Temple and Lehmann bounds for the Morse potential in the s wave

In the continuum in three dimensions, H = −∇² + V(r) (ħ = 1, mass ½), with V(r) = 80(2e^(−2r) − 2e^(−r)). Bound the lowest level E with ℓ = 0, using N-term polynomials in r times r e^(−1.75r) or in r² times r e^(−0.9r²) as reduced radial functions. Errors are relative to the binding energy.

Bounds are rounded outwards (lower ones down, upper ones up), and Temple's parameter ρ is rounded down. Errors and the gap come from the printed numbers.

Temple's bound, E ≥ ⟨H⟩ − σ²/(ρ − ⟨H⟩) with σ² = ⟨H²⟩ − ⟨H⟩², follows from (H − E)(H − ρ) ≥ 0. It needs a ρ above ⟨H⟩ and no higher than the rest of this sector's spectrum. Interval arithmetic shows V ≥ −0.46 − 46.329696 sech²(0.49r). That Pöschl–Teller potential, a constant plus α²s(s − 1)/sinh²(αr) − α²b(b + 1) sech²(αr) with α = 0.49, s = 1 and b = 13.4, adds −α²(b − s − 2n)² to that constant for n nodes. It therefore has its second level at −0.46 − (0.49·10.4)² ≈ −26.429, so take ρ = −26.5. For reference, node counting gives −33.77267 < E < −33.77266. The tables give the N-term Ritz upper bound, that state's variance and Temple bound, and Lehmann's lower bound. Brackets give errors from the middle of the node count's interval.

For u = r e^(−1.75r), Hu/u = 3.5/r − 3.0625 − 160e^(−r) + 160e^(−2r). ⟨1/r⟩ = 7/4 = 1.75, ⟨e^(−r)⟩ = 343/729 ≈ 0.47050754 and ⟨e^(−2r)⟩ = 343/1331 ≈ 0.25770098, so ⟨H⟩ ≈ −30.98655. The square is 12.25/r² − 21.4375/r + 9.37890625 − 1120e^(−r)/r + 980e^(−r) + 1120e^(−2r)/r + 24620e^(−2r) − 51200e^(−3r) + 25600e^(−4r), so ⟨H²⟩ ≈ 75.0313 − 37.5156 + 9.3789 − 1185.6790 + 461.0974 + 793.7190 + 6344.5980 − 7993.4456 + 2601.7185 ≈ 1068.903 and σ² ≈ 108.74. Temple subtracts 108.74/4.4866 ≈ 24.24.
With u normalized and ru added, the matrices of 1, H and H² are S ≈ [[1, 0.857143], [0.857143, 0.979592]], H ≈ [[−30.9866, −26.8222], [−26.8222, −27.2545]] and G ≈ [[1068.9, 860.568], [860.568, 832.437]]. From the unrounded entries, Ritz's equation is λ² + 47.4801λ + 510.797 ≈ 0. Lehmann's bound, the best Temple bound in the span, is the root below ρ of det(G − ρH − λ(H − ρS)), here λ² + 37.5339λ − 439.926 ≈ 0.
N | Ritz | its σ² | its Temple bound | Lehmann
1 | −30.98 (8.3%) | 108.7 | −55.3 (64%) | −55.3 (64%)
2 | −31.0 (8.2%) | 98.7 | −53.0 (57%) | −47.0 (39%)
3 | −32.7 (3.2%) | 25.8 | −36.9 (9.3%) | −36.5 (8.1%)
4 | −33.40 (1.1%) | 41.9 | −39.5 (17%) | −36.1 (6.9%)
6 | −33.51 (0.78%) | 23.7 | −36.9 (9.3%) | −34.54 (2.3%)
8 | −33.738 (0.10%) | 4.37 | −34.35 (1.7%) | −34.01 (0.70%)
At N = 8 (80 ms), the Ritz state's innermost 1% of probability carries 72% of σ², and its outermost 1% carries 12%.

For u = r e^(−0.9r²), Hu/u = 5.4 − 3.24r² − 160e^(−r) + 160e^(−2r). ⟨r²⟩ = 5/6 ≈ 0.8333333, ⟨e^(−r)⟩ ≈ 0.4576759 and ⟨e^(−2r)⟩ ≈ 0.2327757, so ⟨H⟩ ≈ −33.28403. The square is 29.16 − 34.992r² + 10.4976r⁴ − 1728e^(−r) + 1036.8r²e^(−r) + 27328e^(−2r) − 1036.8r²e^(−2r) − 51200e^(−3r) + 25600e^(−4r), so ⟨H²⟩ ≈ 29.16000 − 29.16000 + 12.15000 − 790.86393 + 299.79098 + 6361.29393 − 116.70194 − 6615.18974 + 1973.13520 ≈ 1123.6145 and σ² ≈ 15.788. Temple subtracts 15.788/6.7840 ≈ 2.327.
Adding r²u gives S ≈ [[1, 0.833333], [0.833333, 1.15741]], H ≈ [[−33.284, −27.5045], [−27.5045, −33.0372]] and G ≈ [[1123.61, 916.591], [916.591, 984.336]]. From the unrounded entries, Ritz's equation is λ² + 55.5544λ + 741.131 ≈ 0. Lehmann's is λ² + 54.3791λ + 670.478 ≈ 0.
N | Ritz | its σ² | its Temple bound | Lehmann
1 | −33.28 (1.5%) | 15.8 | −35.7 (5.7%) | −35.7 (5.7%)
2 | −33.29 (1.4%) | 16.3 | −35.7 (5.7%) | −35.5 (5.1%)
3 | −33.45 (0.96%) | 11.8 | −35.2 (4.2%) | −34.9 (3.3%)
4 | −33.612 (0.48%) | 6.82 | −34.58 (2.4%) | −34.35 (1.7%)
6 | −33.739 (0.10%) | 1.93 | −34.01 (0.70%) | −33.96 (0.55%)
8 | −33.7649 (0.023%) | 0.613 | −33.850 (0.23%) | −33.840 (0.20%)
At N = 8 (1.5 s), the Ritz state's innermost 1% of probability carries 49% of σ², and its outermost 1% carries 17%. The node count's ρ = −22.9 would take Lehmann's bound to −33.7790 (0.019%).

With ρ = −26.5, the tables give at best −33.840 ≤ E ≤ −33.7649, a gap of 0.22%.